Grand potential of free fermions on a two-dimensional net with coordination 5 at T = 1/4

The infinite net has sites A, B, C and D in each cell (r₁,r₂). The bonds are A–B, A–C, A–D, A–D(0,−1), A–D(−1,−1), B–C(1,0), B–C(0,−1), B–C(1,−1), B–D, C–D and their translates, where a bare letter means cell 0. Spinless fermions hop with the one-particle matrix h, whose elements are −1 on every bond, at zero chemical potential. With Boltzmann's constant 1, bound W = −T ln 2 − Ω, where Ω is the grand potential per site.

Bounds are rounded outwards (lower ones down, upper ones up), and the gaps between them come from the printed numbers.

Over h's eigenvalues ε, Ω = ⟨ε⟩/2 − T⟨ln 2cosh(ε/2T)⟩. So W is the mean of g(x) = (1/4) ln cosh(2√x) over the spectrum of x = h². As a sum of T ln(1 + x/ν²) over Matsubara frequencies ν, g has derivatives of alternating sign. The largest absolute row sum of h is 5, so x ≤ 25.

Summing the squares in a row of hᵏ gives the diagonal of h²ᵏ.
At A and D, h²: 5×1² = 5; h⁴: 5² + 2×2² + 16×1² = 49; h⁶: 11² + 2×10² + 2×9² + 5² + 2×4² + 7×3² + 14×2² + 14×1² = 673; h⁸: 49² + 32² + 30² + 2×22² + 5×20² + 2×19² + 4×18² + 2×17² + 16² + 14² + 2×12² + 2×8² + 10×6² + 2×5² + 7×4² + 6×3² + 18×2² + 4×1² = 11409.
At B and C, h²: 5×1² = 5; h⁴: 5² + 2×2² + 16×1² = 49; h⁶: 11² + 2×10² + 2×9² + 5² + 2×4² + 5×3² + 18×2² + 12×1² = 669; h⁸: 49² + 32² + 28² + 2×22² + 5×20² + 2×19² + 4×18² + 2×17² + 16² + 14² + 12² + 10² + 8² + 12×6² + 2×5² + 8×4² + 6×3² + 16×2² + 4×1² = 11265.

For k = 0, 1, …, the moments mₖ = ⟨xᵏ⟩ begin 1, 5, 49, 671, 11337, 216585, 4433077, 94453567. The means of (25 − x)xᵏ begin 20, 76, 554, 5438, 66840, 981548.

A Gauss, Radau or Lobatto rule replaces the spectrum by a few weighted nodes with the same moments up to order K, fixing none, one or both ends of x's range as nodes. The others are the roots of a polynomial that is orthogonal under the weight which vanishes at those ends. The rule integrates a Hermite interpolant of g, whose remainder has one sign, so rules with a node at 0 give lower bounds and the others upper bounds.
K = 1: Lobatto gives (4/5) g(0) + (1/5) g(25), so W ≥ 0.465.
   Gauss gives g(5), so W ≤ 0.945.
K = 2: Radau gives (24/49) g(0) + (25/49) g(49/5), so W ≥ 0.710.
   Radau gives (50/53) g(19/5) + (3/53) g(25) ≈ 0.756 + 0.132, so W ≤ 0.888.
K = 3: Lobatto gives 0.38296 g(0) + 0.58869 g(277/38) + 0.028351 g(25) ≈ 0 + 0.6927 + 0.0660, so W ≥ 0.758.
   Gauss, from the roots of 4x² − 71x + 159, gives 0.8102 g((71 − √2497)/8) + 0.1898 g((71 + √2497)/8) ≈ 0.517 + 0.336, so W ≤ 0.853.
K = 4: Radau, from the roots of 477x² − 11903x + 52636, gives 0.3134 g(0) + 0.60824 g(5.7445) + 0.07840 g(19.21) ≈ 0 + 0.6235 + 0.1582, so W ≥ 0.781.
   Radau, from the roots of 1326x² − 16664x + 26593, gives 0.6761 g(1.876) + 0.3051 g(10.69) + 0.01880 g(25) ≈ 0.347 + 0.446 + 0.044, so W ≤ 0.837.
K = 5: Lobatto, from the roots of 26593x² − 516797x + 1864379, gives 0.2734 g(0) + 0.5861 g(4.786) + 0.1272 g(14.65) + 0.01325 g(25) ≈ 0 + 0.5396 + 0.2214 + 0.0308, so W ≥ 0.791.
   Gauss, from the roots of 8247x³ − 252153x² + 1732901x − 1842745, gives 0.5503 g(1.298) + 0.4017 g(8.145) + 0.04798 g(21.13) ≈ 0.220 + 0.504 + 0.102, so W ≤ 0.826.
K = 6: Radau, from the roots of 1842745x³ − 66650403x² + 644437807x − 1549246439, gives 0.2301 g(0) + 0.5102 g(3.630) + 0.2235 g(10.52) + 0.03620 g(22.02) ≈ 0 + 0.3977 + 0.3237 + 0.0787, so W ≥ 0.800.
   Radau, from the roots of 6371765x³ − 166161811x² + 978748159x − 849043743, gives 0.4895 g(1.046) + 0.4371 g(7.110) + 0.064143 g(17.922) + 0.009221 g(25) ≈ 0.1675 + 0.5070 + 0.1247 + 0.0215, so W ≤ 0.821.

Gaps are relative to the last row's midpoint, W ≈ 0.812, and some odd K are skipped.
K | W ≥ | W ≤ | gap/W
6 | 0.800 | 0.821 | 2.6%
7 | 0.804 | 0.818 | 1.7%
8 | 0.8075 | 0.8161 | 1.1%
10 | 0.8104 | 0.8142 | 0.47%
12 | 0.8116 | 0.8133 | 0.21%
14 | 0.81198 | 0.81276 | 0.096%
16 | 0.81218 | 0.81256 | 0.047%
18 | 0.81228 | 0.81246 | 0.022%
20 | 0.812328 | 0.812413 | 0.010%
These rules and 20 exact moments took 0.3 s. The high-temperature series begins 5/2 − 49/3 + 10736/45 − 513944/105 ≈ −4670, with growing terms. Over a range of T, K = 8 gives:
T | W ≥ | W ≤
1 | 0.479454 | 0.479462
1/2 | 0.67402 | 0.67489
1/4 | 0.8075 | 0.8161
1/8 | 0.879 | 0.900
1/16 | 0.915 | 0.943

Now reverse the hopping's sign on the A–D(0,−1) and B–C(1,−1) bonds.
At A and D, h²: 5×1² = 5; h⁴: 5² + 2² + 16×1² = 45; h⁶: 10² + 3×9² + 8² + 4² + 12×2² + 22×1² = 493.
At B and C, h²: 5×1² = 5; h⁴: 5² + 2² + 16×1² = 45; h⁶: 10² + 3×9² + 8² + 16×2² + 18×1² = 489.
The moments become 1, 5, 45, 491, 5929, 76345, …, first differing at m₂. With the same K for both models, it takes K = 17 to prove that this lowers Ω, by W ≥ 0.81253 against the old bound, W ≤ 0.81250.